Raising a lower bound a few operators at a time: the π electrons of the anion C=C([NH-])O with its C1–C2 bond stretched to 1.75 Å

The anion C₂H₄NO⁻ (SMILES C=C([NH-])O, with its heavy atoms numbered from the left), with its C1–C2 bond stretched from 1.36 to 1.75 Å. Bond lengths in Å: C2–N 1.32. We keep 6 electrons in 4 atom-centred combinations of RHF/6-31G orbitals, and freeze the other 26. They are 1 = p(C1), 2 = p(C2), 3 = p(N), 4 = p(O).

Let a_p and b_p remove an up and a down electron from orbital p, and E_pq = a_p†a_q + b_p†b_q. Then H = Σ h_pq E_pq + ½ Σ (pq|rs) (E_pq E_rs − δ_qr E_ps) is defined by these rounded integrals, with h_pq = h_qp and (pq|rs) = (qp|rs) = (rs|pq). Any others are set to zero. That can drop small repulsion integrals, apart from their mean field, which we add to h. With that and the rounding, this H is only a model of the active space. Energies are in millihartree.
h11 = −1286, h22 = −1674, h33 = −1541, h44 = −1960, h12 = −53, h13 = 1, h14 = 3, h23 = −126, h24 = −100, h34 = −1
(11|11) = 533, (11|22) = 273, (11|33) = 180, (11|44) = 187, (22|22) = 632, (22|33) = 339, (22|44) = 327, (33|33) = 683, (33|44) = 221, (44|44) = 784
(12|12) = 3, (23|23) = 5, (24|24) = 3
(11|12) = −5, (11|13) = 6, (11|14) = 3, (11|23) = −5, (11|24) = −2, (22|12) = −14, (22|13) = 2, (22|23) = −10, (22|24) = −4, (33|12) = −8, (33|13) = 9, (33|23) = −11, (33|24) = −3, (33|34) = 5, (44|12) = −5, (44|14) = 2, (44|23) = −4, (44|24) = −8, (44|34) = 4

E₀ is the lowest energy of this finite-basis H for 6 electrons with total spin 0. ⟨H⟩ is linear in the moments γ_pq = ⟨E_pq⟩ and Γ(pq|rs) = ⟨E_pq E_rs⟩ − δ_qr γ_ps, the spin-free one- and two-electron reduced density matrices (RDMs). As H is real, we can take the state to be real, with γ_pq = γ_qp and Γ(pq|rs) = Γ(rs|pq) = Γ(qp|sr). Minimizing ⟨H⟩ over all values of the moments that meet a chosen set of necessary conditions is a semidefinite program, and gives a lower bound (the variational 2-RDM method, or bootstrap).

Our operators are the excitations E_pq, the triplet excitations M_pq = √6 b_p†a_q, the singlet pairs S_pq = b_q a_p + b_p a_q, the triplet pairs T_pq = √6 a_q a_p, the hole pairs S† and T†, and c_p = √2 a_p and c†. The square roots only clear fractions. Averaging a state over all directions of its spin leaves γ and Γ unchanged, so we always do so, for trial states too. Then γ and Γ determine the averages of our operators' products. Normal ordering gives
⟨E_pq†E_rs⟩ = δ_pr γ_qs + Γ(qp|rs)
⟨M_pq†M_rs⟩ = 3δ_pr γ_qs − Γ(qp|rs) − 2Γ(qs|rp)
⟨S_pq†S_rs⟩ = Γ(pr|qs) + Γ(ps|qr)
⟨T_pq†T_rs⟩ = Γ(pr|qs) − Γ(ps|qr)
⟨c_p†c_q⟩ = γ_pq
For holes, replace γ_pq by 2δ_pq − γ_pq, and add 2δ_pq w_rs + 2δ_rs w_pq − δ_ps w_rq − δ_rq w_ps to each Γ(pq|rs), where w = δ − γ.

The N-representability conditions that we impose are:
- Sum rules, two for the number of electrons and one for the total spin: R = Σ γ_pp − 6, R_pq = Σ_r Γ(pq|rr) − 5γ_pq and V_pq = Σ_r Γ(pr|rq) + γ_pq are zero.
- Box bounds: 0 ≤ γ_pp ≤ 2, 0 ≤ Γ(pp|qq) ≤ 4, and any other γ is within ±1 and Γ within ±2.
- ⟨A†A⟩ ≥ 0 for each single operator A above.
- The square O†O has ⟨O†O⟩ ≥ 0 for every real combination O of the operators in a chosen basis, so that their moment matrix ⟨A†B⟩ is positive semidefinite. It has a block for each type of operator, and the constant 1 counts as type E. Complete blocks give the P (S, T), Q (S†, T†) and G (E, M) conditions. With only two holes, Q alone would already be exact.

This H is small enough to diagonalize, so we do that first. To make a trial state, we take the main kets of the exact lowest state, and optimize and round their amplitudes. This trial state, which we don't normalize, gives an upper bound. In its kets, pq creates the singlet pair a_p†b_q† + a_q†b_p†, and pp creates a_p†b_p†.
ψ = 100|11 33 44⟩ + 82|11 23 44⟩ + 52|12 33 44⟩ − 36|13 22 44⟩ + 29|11 22 44⟩ + 28|11 24 33⟩ − 20|11 22 34⟩ − 12|14 22 33⟩ + 12|22 33 44⟩ + 4|11 22 33⟩
Its energy is U ≈ −5628.048, and its correlation energy, counted from the determinant of its most occupied natural orbitals, is 20. The orbitals hold 1.76, 0.85, 1.47 and 1.92 electrons. By the gap we mean U minus the lower bound, and by a gain or loss a rise or fall of the lower bound. We also solve with complete blocks beforehand, and use that bound and E₀ to judge our progress and decide when to stop.

We start with an empty basis. The bound is then −6235.

At each step we look for single operators or small groups that would rule out the current minimizer, and shortlist them, mainly by cheap estimates that use ψ. We try each candidate by solving again, and keep the one that raises the bound most per operator. Those that we show or work through are picked afterwards: the winner, and a sample that favours large gains and violations. Choices are made before rounding, and ties or very near ties are broken arbitrarily. Gains, losses and computed bounds follow from the rounded gaps, so a very small gain or loss shows as zero. Moments, matrix entries, weights and other diagnostics are each rounded from unrounded values, so they can disagree in the last digits, or show as zero when small. Numbers are computed in floating point unless they are called proved. Proved bounds are rounded outwards, and the windows between them come from the printed numbers, as do percentages. By the minimizer we mean the optimal moments, taken near their analytic centre if they aren't unique.

The dual solution is a certificate: it writes ⟨H⟩ as the bound plus nonnegative terms, such as weighted squares. A term's slack is its value in ψ, so the slacks add up to the gap and show where the bound, or ψ, falls short. In a tight certificate, an operator's square can therefore have a large weight only if the operator nearly annihilates ψ. A certificate's split into squares isn't unique, so squares that we quote in different places can come from different splits.

Step 1. The gap is 607. We try 22 candidates, and show 9.
Terms with most slack, taking at most one from each block: 216(1 − γ24) has 152; 156(1 − γ12) has 75; 280(1 − γ23) has 72.
(a) The minimizer has γ24 = 1 (0.29 in ψ; coefficient −200 in ⟨H⟩, counting every term with this moment), γ22 = 1 and γ44 = 2. For O = c4† + 0.6 c2†,
⟨O†O⟩ = [2 − γ44] + 0.36[2 − γ22] − 1.2γ24 = 0.00 + 0.36 − 1.20 = −0.84, against 0.14 in ψ.
Adding c2† and c4† would constrain γ24, whose box-bound term has slack 152. They gain 182.
(b) The minimizer has Γ(24|42) = −1 (−0.73 in ψ; coefficient 3 in ⟨H⟩). For O = E42 − 0.6,
⟨O†O⟩ = [γ22 + Γ(24|42)] + 0.36 − 1.2γ24 = 0.00 + 0.36 − 1.20 = −0.84, against 0.13 in ψ.
Adding the constant and E42 would constrain γ24, whose box-bound term has slack 152. They gain 141.
(c) The minimizer has Γ(23|34) = −2 (−0.39 in ψ; coefficient 0 in ⟨H⟩), Γ(24|33) = 2 (0.50 in ψ; coefficient −6 in ⟨H⟩), Γ(23|32) = 1 (0.06 in ψ; coefficient 5 in ⟨H⟩), Γ(22|33) = 1, Γ(33|44) = 2 and Γ(34|43) = −1. For O = T23 + 0.7 T34,
⟨O†O⟩ = [Γ(22|33) − Γ(23|32)] + 0.49[Γ(33|44) − Γ(34|43)] + 1.4[Γ(23|34) − Γ(24|33)] = 0.00 + 1.47 − 5.60 = −4.13, against 1.8 in ψ.
Adding T23 and T34 would constrain Γ(23|34) and Γ(24|33), whose box-bound terms have slack 6 + 3 = 9. They gain 12. The new minimizer satisfies this square mainly by moving Γ(24|33) from 2 to 0.
Gains from other candidates: M11 and M41 → 8; M11, M42 and M43 → 32; M12 and M22 → 35; M41 and M43 → 16; M43 and M44 → 10; S12 and S22 → 35.
We keep c2† and c4†. To see why c4† and c2† go together, note that c4†|11 24 33⟩ = −c2†|11 33 44⟩. These kets have amplitudes 28 and 100 in ψ, so they cancel in c4† + 0.28 c2†. Its square averages to 0.0017 in ψ, against 0.077 for c4† alone. The new certificate has c2† in the square of c4† + 0.37 c2†, with weight 312.

In tables, O combines the new operators, and perhaps some already in the basis, so that its square has a negative average at the minimizer.

Step 2. The gap is 425. We try 22 candidates, and show 9.
Terms with most slack: 156(1 − γ12) has 75; 280(1 − γ23) has 72; 18(2 − Γ(12|22)) has 32.
The off-diagonal moments that lower the minimizer's energy most, relative to ψ, are γ23 = 1 (0.74 in ψ; coefficient −252 in ⟨H⟩), γ12 = 1 (0.52 in ψ; coefficient −106 in ⟨H⟩) and Γ(12|22) = 2 (0.22 in ψ; coefficient −28 in ⟨H⟩).
The minimizer has Γ(12|22) = 2 (0.22 in ψ; coefficient −28 in ⟨H⟩), γ11 = 2, γ12 = 1, γ22 = 1, Γ(12|21) = −1 and Γ(22|22) = 0. For O = E21 − E22,
⟨O†O⟩ = [γ11 + Γ(12|21)] + [γ22 + Γ(22|22)] − 2[γ12 + Γ(12|22)] = 1.00 + 1.00 − 6.00 = −4.00, against 0.94 in ψ.
Adding E21 and E22 would constrain γ12 and Γ(12|22), whose box-bound terms have slack 75 + 32 = 107. They gain 36.
Other candidates:
add | O | ⟨O†O⟩ | in ψ | gain
M11, M41 | M11 − M41 | −12 | 0.2 | 8
M11, M42, M43 | M11 − 0.9 M42 + 0.9 M43 | −29 | 0.4 | 34
M12, M14 | M12 − M14 | −14 | 0.8 | 8
M12, M22 | M12 + 0.8 M22 | −7.7 | 0.32 | 36
M13, M44 | M13 + M44 | −12 | 0.7 | 19
M41, M43 | M41 + M43 | −15 | 0.3 | 14
S12, S22 | S22 − 0.9 S12 | −6.4 | 0.47 | 35
c1† | c1† − 0.9 c4† | −1.7 | 0.06 | 33
We keep c1†, which puts an electron into p(C1). The operator c1† + 0.5 c2† puts an electron into the bonding combination of p(C1) and p(C2), φ1 + 0.5φ2 (where φ_p is orbital p), which already holds 1.99 electrons. So its square averages to only 0.013 in ψ, against 0.24 for c1† alone. The new certificate has c1† in the square of c1† + 0.95 c2† − 0.012 c4†, with weight 82, and its cross terms with c1† supply 2.0 of the coefficient 6 of γ14 in ⟨H⟩.

Step 3. The gap is 392. We try 22 candidates, and show 9.
(a) The minimizer has Γ(13|44) = 2 (−0.67 in ψ; coefficient 0 in ⟨H⟩) and Γ(34|44) = −2 (−0.19 in ψ; coefficient 8 in ⟨H⟩). For A = M43, B = M41 and C = M44,
⟨A†A⟩ = 3γ33 − 2Γ(33|44) − Γ(34|43) = 0.29
⟨A†B⟩ = 3γ13 − 2Γ(13|44) − Γ(14|43) = −8, ⟨B†B⟩ = 3γ11 − 2Γ(11|44) − Γ(14|41) = 0.29
⟨A†C⟩ = 3γ34 − 3Γ(34|44) = 6, ⟨B†C⟩ = 3γ14 − 3Γ(14|44) = 4.23, ⟨C†C⟩ = 3γ44 − 3Γ(44|44) = 0.29
So O = A + 0.9B − 0.8C has ⟨O†O⟩ = −29, against 0.4 in ψ.
Adding M41, M43 and M44 would constrain Γ(14|43), Γ(13|44) and Γ(34|44), whose box-bound terms have slack 17 + 4 + 4 = 25. They gain 30.
(b) The minimizer has Γ(12|22) = 2 (0.22 in ψ; coefficient −28 in ⟨H⟩), Γ(11|22) = 1.10, Γ(12|21) = 0.81 and Γ(22|22) = 0. For O = S22 − 0.8 S12,
⟨O†O⟩ = 2Γ(22|22) + 0.64[Γ(11|22) + Γ(12|21)] − 3.2Γ(12|22) = 0.00 + 1.22 − 6.40 = −5.18, against 0.40 in ψ.
Adding S12 and S22 would constrain Γ(12|22), whose box-bound term has slack 32. They gain 35.
(c) The minimizer has γ33 = 2 (1.47 in ψ), γ23 = 1 (0.74 in ψ; coefficient −252 in ⟨H⟩) and γ22 = 1. For O = c3† + 0.6 c2†,
⟨O†O⟩ = [2 − γ33] + 0.36[2 − γ22] − 1.2γ23 = 0.00 + 0.36 − 1.20 = −0.84, against 0.053 in ψ.
Adding c3† would constrain γ23, whose box-bound term has slack 72. It gains 110.
Gains from other candidates: E14 and E34 → 20; E21 and E22 → 28; M12 and M22 → 35; M22, M41 and M43 → 31; M31 and M44 → 19; M34 and M44 → 15.
We keep c3†, which puts an electron into p(N). The operator c3† + 0.7 c2† puts an electron into the bonding combination of p(N) and p(C2), φ3 + 0.7φ2, which already holds 1.96 electrons. So its square averages to only 0.054 in ψ, against 0.53 for c3† alone. The new certificate has c3† in the square of c3† + 0.85 c2† − 0.04 c1† + 0.03 c4†, with weight 164.

Step 4. The gap is 282.3. We try 22 candidates, and show 10.
Terms with most slack: 18(2 − Γ(12|22)) has 32; the square of S22† with weight 15 has 18.
(a) The minimizer has Γ(12|22) = 2 (0.22 in ψ; coefficient −28 in ⟨H⟩), γ22 = 1, Γ(11|22) = 1.80, Γ(12|21) = −0.60 and Γ(22|22) = 0. For O = M12 + 0.8 M22,
⟨O†O⟩ = [3γ22 − 2Γ(11|22) − Γ(12|21)] + 0.64[3γ22 − 3Γ(22|22)] − 4.8Γ(12|22) = 0.00 + 1.92 − 9.60 = −7.68, against 0.32 in ψ.
Adding M12 and M22 would constrain Γ(12|22), whose box-bound term has slack 32. They gain 35.4.
(b) The minimizer has Γ(13|33) = −2 (−0.28 in ψ; coefficient 18 in ⟨H⟩), γ33 = 1.25, Γ(11|33) = 2.11, Γ(13|31) = −1.05 and Γ(33|33) = 0.50. For O = M13 − 0.9 M33,
⟨O†O⟩ = [3γ33 − 2Γ(11|33) − Γ(13|31)] + 0.81[3γ33 − 3Γ(33|33)] + 5.4Γ(13|33) = 0.58 + 1.82 − 10.80 = −8.40, against 0.16 in ψ.
Adding M13 and M33 would constrain Γ(13|33), whose box-bound term has slack 10. They gain 19.3.
(c) The minimizer has Γ(23|44) = −0.81 (1.45 in ψ; coefficient −8 in ⟨H⟩) and Γ(13|41) = 2 (0.22 in ψ; coefficient 0 in ⟨H⟩). For A = M42, B = M43 and C = M11,
⟨A†A⟩ = 3γ22 − 2Γ(22|44) − Γ(24|42) = 0
⟨A†B⟩ = 3γ23 − 2Γ(23|44) − Γ(24|43) = 6.22, ⟨B†B⟩ = 3γ33 − 2Γ(33|44) − Γ(34|43) = 0.16
⟨A†C⟩ = −Γ(11|24) − 2Γ(12|41) = 6, ⟨B†C⟩ = −Γ(11|34) − 2Γ(13|41) = −5.40, ⟨C†C⟩ = 3γ11 − 3Γ(11|11) = 0.60
So O = A − B − 0.9C has ⟨O†O⟩ = −32, against 0.3 in ψ.
Adding M11, M42 and M43 would constrain Γ(24|43), Γ(13|41), Γ(11|24) and Γ(12|41), whose box-bound terms have slack 15 + 14 + 5 + 3 = 37. They gain 29.5.
Gains from other candidates: E12 and E22 → 24.0; E21 and E22 → 24.2; M13 and M44 → 22.7; M41, M43 and M44 → 38.2; S12 and S22 → 35.2; S22, S23 and S33 → 42.0; S14† and S34† → 21.7.
We keep M12 and M22. The operator M22 + 2.2 M12 puts an electron into the bonding combination of p(C2) and p(C1), φ2 + 2.2φ1, which already holds 1.99 electrons. So its square averages to only 0.11 in ψ, against 1.7 for M22 alone. The new certificate has M22 in the square of M12 + 0.07 M22, with weight 44, and its cross terms with M22 supply −18 of the coefficient −28 of Γ(12|22) in ⟨H⟩.

Step 5. The gap is 246.9. We try 22 candidates, and show 10.
Off the diagonal, the energy is lowered most by γ23 = 0.87 (0.74 in ψ; coefficient −252 in ⟨H⟩), Γ(13|33) = −2 (−0.28 in ψ; coefficient 18 in ⟨H⟩) and Γ(23|33) = 2 (0.61 in ψ; coefficient −22 in ⟨H⟩).
The minimizer has Γ(24|43) = −2 (−0.77 in ψ; coefficient 0 in ⟨H⟩), γ44 = 1.95, Γ(24|42) = −0.90 and Γ(34|43) = −1.19. For O = E34 + 0.9 E24,
⟨O†O⟩ = [γ44 + Γ(34|43)] + 0.81[γ44 + Γ(24|42)] + 1.8Γ(24|43) = 0.76 + 0.85 − 3.60 = −1.99, against 0.13 in ψ.
Adding E24 and E34 would constrain Γ(24|43), whose box-bound term has slack 15. They gain 13.3.
Other candidates:
add | O | ⟨O†O⟩ | in ψ | gain
M14 | M12 − M14 | −13 | 0.8 | 13.2
M14, M34, M44 | M14 − M44 + 0.9 M34 | −29 | 2.1 | 38.5
M32 | M32 + 0.7 M22 | −3.3 | 0.14 | 15.9
M41 | M41 + 0.8 M22 | −7.0 | 0.92 | 6.2
M41, M43 | M41 + M43 | −14 | 0.3 | 36.9
M41, M43, M44 | M41 + M43 − 0.9 M44 | −32 | 0.5 | 38.1
M42 | M12 + M42 | −11 | 0.7 | 9.8
S13, S33 | S13 + S33 | −5.9 | 2.2 | 17.4
S14†, S34† | S14† − S34† | −8.8 | 0.01 | 21.6
We keep M41 and M43.

Step 6. The gap is 210.0. We try 23 candidates, and show 10.
The minimizer has Γ(11|14) = −2 (−0.13 in ψ; coefficient 6 in ⟨H⟩), γ11 = 1.79, Γ(11|11) = 1.58, Γ(11|44) = 3.45 and Γ(14|41) = −1.72. For O = M11 − M41,
⟨O†O⟩ = [3γ11 − 3Γ(11|11)] + [3γ11 − 2Γ(11|44) − Γ(14|41)] + 6Γ(11|14) = 0.63 + 0.19 − 12.00 = −11.18, against 0.2 in ψ.
Adding M11 would constrain Γ(13|41), Γ(11|34) and Γ(11|14), whose box-bound terms have slack 10 + 6 + 4 = 20. It gains 19.8.
Other candidates:
add | O | ⟨O†O⟩ | in ψ | gain
M11, M42 | M42 − M43 − 0.9 M11 | −34 | 0.3 | 41.6
M13 | M13 + M43 | −11 | 1.2 | 19.2
M14 | M12 − M14 | −13 | 0.8 | 7.9
M32 | M12 + M32 | −12 | 1.3 | 24.7
M42 | M42 − M43 | −12 | 0.1 | 14.1
M44 | M43 − M44 | −1.0 | 0.42 | 1.2
S22, S23, S33 | S22 + S33 − 0.8 S23 | −16 | 1.1 | 41.3
S13†, S33† | S13† + S33† | −6.4 | 0.48 | 11.6
S24†, S44† | S24† − S44† | −6.9 | 0.12 | 16.9
We keep M32, which moves an electron from p(C2) to p(N) and flips its spin. The new certificate has M32 in the square of M32 + 0.12 M22 + 0.06 M12, with weight 17, and its cross terms with M32 supply −12 of the coefficient −20 of Γ(22|23) in ⟨H⟩.

Step 7. The gap is 185.3. We try 23 candidates, and show 7.
Slack in each block or other part of the certificate, leaving out any that rounds to zero: box bounds 120, single operators 35, M 9, c† 21.
Terms with most slack: 14(2 − Γ(23|33)) has 20; the square of S22† with weight 17 has 19.
add | O | ⟨O†O⟩ | in ψ | gain
E32, E33 | E32 − E33 | −2.5 | 0.68 | 17.3
M11 | M11 − M41 | −11 | 0.2 | 19.8
M14 | M12 − M14 | −13 | 0.8 | 7.9
M33 | M41 + 0.8 M33 | −8.0 | 0.93 | 29.3
S23, S33 | S33 − 0.9 S23 | −4.8 | 0.69 | 18.5
S13†, S14† | S13† − S14† | −8.4 | 0.07 | 11.8
S24†, S44† | S24† − S44† | −6.9 | 0.12 | 16.9
We keep M33, which flips the spin in p(N). The operator M33 − 2.7 M43 puts an electron into the combination of orbitals φ3 − 2.7φ4, which already holds 1.99 electrons. So its square averages to only 0.024 in ψ, against 1.4 for M33 alone. The new certificate has M33 in the square of M32 − 0.71 M43 + 0.63 M33 + 0.33 M22 + …, with weight 3.7, and its cross terms with M33 supply all of the coefficient 10 of Γ(33|34) in ⟨H⟩.

Step 8. The gap is 156.0. We try 23 candidates, and show 7.
Off the diagonal, the energy is lowered most by γ23 = 0.87 (0.74 in ψ; coefficient −252 in ⟨H⟩), Γ(13|33) = −2 (−0.28 in ψ; coefficient 18 in ⟨H⟩), Γ(24|44) = 2 (0.29 in ψ; coefficient −16 in ⟨H⟩) and Γ(12|33) = 2 (0.87 in ψ; coefficient −16 in ⟨H⟩).
add | O | ⟨O†O⟩ | in ψ | gain
M11 | M11 − M41 | −11 | 0.2 | 18.1
M21 | M12 − 0.8 M21 | −8.0 | 2.5 | 13.2
M23 | M32 − 0.9 M23 | −10 | 3.2 | 35.1
M24 | M33 − 0.9 M24 | −3.6 | 3.6 | 1.3
M42 | M42 + 0.8 M22 | −6.5 | 0.56 | 3.5
M44 | M41 + M44 | −11 | 0.4 | 18.1
S22, S33 | S22 + 0.9 S33 | −6.4 | 2.7 | 9.5
We keep M23, which moves an electron from p(N) to p(C2) and flips its spin. The operator M23 + 1.5 M33 puts an electron into the bonding combination of p(C2) and p(N), φ2 + 1.5φ3, which already holds 1.96 electrons. So its square averages to only 0.092 in ψ, against 2.3 for M23 alone. The new certificate has M23 in the square of M23 + 0.72 M33 − 0.21 M22 − 0.03 M32 + …, with weight 24, and its cross terms with M23 supply all of the coefficient 5 of Γ(23|23) in ⟨H⟩.

Step 9. The gap is 120.9. We try 22 candidates, and show 11.
Slack by part: box bounds 75, single operators 14, M 18, c† 14.
(a) The minimizer has Γ(11|24) = −2 (0.55 in ψ; coefficient −4 in ⟨H⟩), Γ(12|41) = −2 (−0.33 in ψ; coefficient 0 in ⟨H⟩), γ11 = 1.67, Γ(11|22) = 1.61, Γ(11|44) = 3.18, Γ(12|21) = −0.46 and Γ(14|41) = −1.59. For O = M41 − 0.8 M21,
⟨O†O⟩ = [3γ11 − 2Γ(11|44) − Γ(14|41)] + 0.64[3γ11 − 2Γ(11|22) − Γ(12|21)] + 1.6[2Γ(11|24) + Γ(12|41)] = 0.24 + 1.44 − 9.60 = −7.92, against 3.4 in ψ.
Adding M21 would constrain Γ(11|24), Γ(12|33), Γ(12|12), Γ(12|23) and Γ(12|41), whose box-bound terms have slack 9 + 7 + 6 + 3 + 1 = 26. It gains 25.2.
(b) The minimizer has Γ(11|14) = −2 (−0.13 in ψ; coefficient 6 in ⟨H⟩) and Γ(11|11) = 1.34. For O = M41 − 0.9 M11,
⟨O†O⟩ = [3γ11 − 2Γ(11|44) − Γ(14|41)] + 0.81[3γ11 − 3Γ(11|11)] + 5.4Γ(11|14) = 0.24 + 0.80 − 10.80 = −9.76, against 0.1 in ψ.
Adding M11 would constrain Γ(11|14) and Γ(11|23), whose box-bound terms have slack 4 + 1 = 5. It gains 18.4.
(c) The minimizer has Γ(34|44) = −2 (−0.19 in ψ; coefficient 8 in ⟨H⟩), γ33 = 1.39, γ34 = −0.22, γ44 = 1.92, Γ(33|44) = 2.62, Γ(34|43) = −1.31 and Γ(44|44) = 1.84. For O = S34† + S44†,
⟨O†O⟩ = [2 − γ33 − γ44 + Γ(33|44) + Γ(34|43)] + [4 − 4γ44 + 2Γ(44|44)] + 2[2Γ(34|44) − 2γ34] = 0.00 + 0.00 − 7.12 = −7.12, against 0.07 in ψ.
Adding S34† and S44† would constrain Γ(34|44), whose box-bound term has slack 14. They gain 14.2.
Gains from other candidates: E11, E42 and E44 → 20.8; E43 and E44 → 13.3; M11, M14 and M44 → 26.5; M13 → 19.0; M14 → 8.0; M42 → 3.4; S13 and S33 → 7.8; S11†, S13† and S14† → 23.3.
We keep M21, which moves an electron from p(C1) to p(C2) and flips its spin.

Steps 10 to 18, showing only what we keep:
step | gap | add | O | ⟨O†O⟩ | in ψ | gain
10 | 95.7 | M11 | M11 − M41 | −11 | 0.2 | 24.3
11 | 71.4 | M42 | M42 − 0.7 M22 − 0.6 M33 | −7.3 | 0.74 | 23.4
12 | 48.0 | M13 | M13 − 0.9 M33 | −8.9 | 0.16 | 17.0
13 | 31.0 | M24 | M42 − 0.8 M24 | −7.6 | 2.3 | 11.9
14 | 19.06 | M31 | M31 + 0.6 M21 − 0.4 M32 | −0.22 | 0.12 | 7.42
15 | 11.64 | S23†, S33† | S33† + 0.3 S23† | −0.10 | 0.002 | 8.04
16 | 3.60 | S11† | S11† + 0.2 S23† | −0.028 | 0.0022 | 1.53
17 | 2.071 | S22† | S23† + 0.9 S22† | −0.031 | 0.0073 | 1.387
18 | 0.684 | S24† | S24† + S33† | −0.015 | 0.0001 | 0.242

With 22 operators added, the bound is −5628.490 and the gap is 0.442. We stop here to keep the program small.

If a square averages to −v at the minimizer, forcing it up to zero should raise the bound by about kv²/2, where k is its stiffness. A new operator often gains more than that, since it allows other squares too. One extra solve gives the stiffness of every square: 1/k = gᵀ(∇²Φ)⁻¹g, where g is the gradient of that average with respect to the independent moments, and Φ = −μ Σ log det is the interior-point solver's barrier, summed over the blocks and scalar inequalities, at the central path's point with μ = gap/200. These estimates can be a poor guide, so we leave them out at steps where box bounds account for much of the gap.

To judge what completing one block would gain, we can add up kv²/2 over the negative eigenvectors that it would have at the last minimizer:
block | lowest eigenvalue | Σ kv²/2 | gain
E | −0.012 | <0.001 | 0.169
M | −0.032 | <0.001 | 0.206
S | 0.0014 | 0 | 0.000
S† | −0.030 | <0.001 | 0.420
T | 0.029 | 0 | 0.000
T† | −0.023 | 0.039 | 0.122
Completing every block, which gives all of P, Q and G, would leave a gap of 0.022. Adding the T1 and T2 conditions as well, ⟨O†O + OO†⟩ ≥ 0 for every cubic O, would leave 0.022.

To see which of the first 17 choices still matter, we take each out of the final basis in turn:
operators | gain when added | loss if removed now
c2†, c4† | 182 | 0.000
c1† | 33 | 0.000
c3† | 110 | 0.000
M12, M22 | 35.4 | 24.07
M41, M43 | 36.9 | 33.6
M32 | 24.7 | 0.978
M33 | 29.3 | 10.37
M23 | 35.1 | 1.192
M21 | 25.2 | 4.61
M11 | 24.3 | 8.59
M42 | 23.4 | 7.61
M13 | 17.0 | 0.549
M24 | 11.9 | 6.32
M31 | 7.42 | 1.041
S23†, S33† | 8.04 | 9.33
S11† | 1.53 | 1.714
S22† | 1.387 | 1.319

Call an orbital full if it holds over 1.5 electrons in ψ, empty if under 0.5, and otherwise half-full. This is what the bound loses when a whole class of operators is taken out of the basis, leaving aside the constant and any linear operators:
block | takes electrons from | puts them into | operators | loss
M | full | full | 2 | 59.5
M | half-full | full | 4 | 46.4
M | full | half-full | 3 | 11.85
M | half-full | half-full | 4 | 94.7
S† | – | full, full | 1 | 1.714
S† | – | half-full, half-full | 3 | 10.07
S† | – | full, half-full | 1 | 0.242

Every eigenstate is also stationary, with ⟨[H, E_pq]⟩ = 0, which is linear in the same moments.
This is what the most violated of these conditions would have gained at step 9, where the gap was 120.9 and our choice gained 25.2:
condition | value at the minimizer | gain
⟨[H, E12]⟩ = 0 | −178 | 0.0
⟨[H, E13]⟩ = 0 | 1383 | 9.3
⟨[H, E14]⟩ = 0 | −1715 | 3.5
⟨[H, E24]⟩ = 0 | −789 | 7.7
⟨[H, E34]⟩ = 0 | 953 | 12.5
Imposing them for all p and q gains 35.6 at that step, 0.025 with the final basis, and 0.000 with complete blocks.

A cheaper search takes the candidate with the highest score per operator at each step, without trying the others. Let −v be the lowest eigenvalue that the candidate's block would have at the minimizer, and s the average in ψ of that eigenvector's square. To offset the factors √6, we divide the violations in blocks M, T and T† by 3 before comparing them. From the same start, each score picks up to 13 operators, and stops sooner if it finds no candidate that fits. These are its picks, and the gap after each:
By the violation v: S14† and S34† → 588; S13† → 575; S11† → 570; S12† → 552; S24† → 512; S23† → 468; S22† → 360; S44† → 163.3; S33† → 16.83; E12 and E32 → 11.20; E14 → 8.87.
By the relative violation v/(v + s): T12† and T13† → 605; T14† → 603; T23† → 596; S12† and S23† → 589; S13† → 579; S14† → 559; S11† → 534; S44† → 530; S24† → 494; T24† → 494; S34† → 442.
By their product v²/(v + s): S14† and S34† → 588; S13† → 575; S11† → 570; S12† → 552; S24† → 512; S23† → 468; S22† → 360; S44† → 163.3; S33† → 16.83; E12 and E32 → 11.20; E14 → 8.87.
The search above left 71.4 after 13 operators.

For a proof in whole numbers, we take the conditions that we chose, and leave out operators or split blocks wherever that loses little. We then search for whole numbers near their sum-of-squares certificate for 400⟨H⟩, by lattice reduction and simulated annealing, having found nothing good enough for 40⟨H⟩ or 100⟨H⟩. Each Gram matrix Z below is given by its lower triangle. It is positive semidefinite, since in Gaussian elimination every pivot is positive, and so Σ Z_AB ⟨A†B⟩ ≥ 0.

M42: 55252
M22: 9421 25534
M33: 696 23930 25376
M12: −1179 9518 7937 21566
M43: −10227 2728 −133 0 21228
M41: 0 −245 −245 −1950 2296 13857
M21: −98 −8318 −8337 −2020 0 2756 4512
M13: 540 −3042 −2196 −8653 512 0 1084 4306
M11: −4362 −5041 −3907 −2899 1615 −133 2899 2196 3846
M32: 682 7682 7080 2526 4102 0 −2194 −658 −621 3197
M23: 1133 5211 4865 2194 3022 0 −763 −17 488 2242 2185
M24: −200 −4075 −4385 98 0 0 1691 −161 806 −1133 −652 912
M31: 161 3308 3292 1978 0 −1082 −1308 −516 −700 817 658 −540 650
Pivots: 55252, 23928, 1672, 15823, 3863, 13004, 297, 173, 11, 27, 0.39, 0.12, 0.16

S33†: 81579
S11†: −774 52141
S23†: 31858 4593 51612
S22†: 3863 −2730 33480 29235
S24†: 6153 −2925 3337 8819 26723
Pivots: 81579, 52134, 38711, 2088, 0.59

Single squares, with |O|² = O†O: 27143|S44†|² + 37004|T34†|² + 45377|T24†|²
Sum rules: −140007 R + 41380 R11 − 4000 R12 + 9184 R13 + 1558 R14 + 109894 R22 − 44108 R23 + 2312 R24 + 32718 R33 − 1098 R34 + 61134 R44 − 27524 V11 + 4592 V13 + 44 V14 + 34638 V22 − 20454 V23 − 8712 V24 + 16852 V33 + 4298 V34 + 41380 V44
Subtract the averages of all these from 400⟨H⟩. For example, these coefficients of 400⟨H⟩ split as follows:
γ12: −42400 = −62400 (M) + 20000 (sum rules)
γ23: −100800 = −39534 (M) − 261352 (S†) + 200086 (sum rules)
γ24: −80000 = −24450 (M) − 35276 (S†) − 20272 (sum rules) − 2 (remainder)
Γ(11|23): −4000 = 40110 (M) − 44108 (sum rules) − 2 (remainder)
Γ(12|22): −11200 = −7200 (M) − 4000 (sum rules)
Γ(12|33): −6400 = −2400 (M) − 4000 (sum rules)
Γ(12|44): −4000 = −4000 (sum rules)
Γ(23|33): −8800 = −71670 (M) + 127432 (S†) − 64562 (sum rules)
Γ(23|44): −3200 = 40908 (M) − 44108 (sum rules)
The remainder is −2251390 + 2γ13 − 2γ22 − 2γ24 − 2γ34 − γ44 − 2Γ(11|23) − 2Γ(12|23) − 2Γ(13|41) + Γ(14|41) − 2Γ(14|44) − 2Γ(24|33) + 2Γ(33|34), which by the box bounds is at least −2251428.
So E₀ ≥ −2251428/400. The computed bound was −5628.490, so this shorter proof gives up 0.080.

With the trial state, we have proved −5628.570 ≤ E₀ ≤ −5628.048, a window of 0.522, or 2.6% of ψ's correlation energy. Our earlier diagonalization gave E₀ ≈ −5628.070, so the lower bound is off by 0.500 and the upper by 0.022.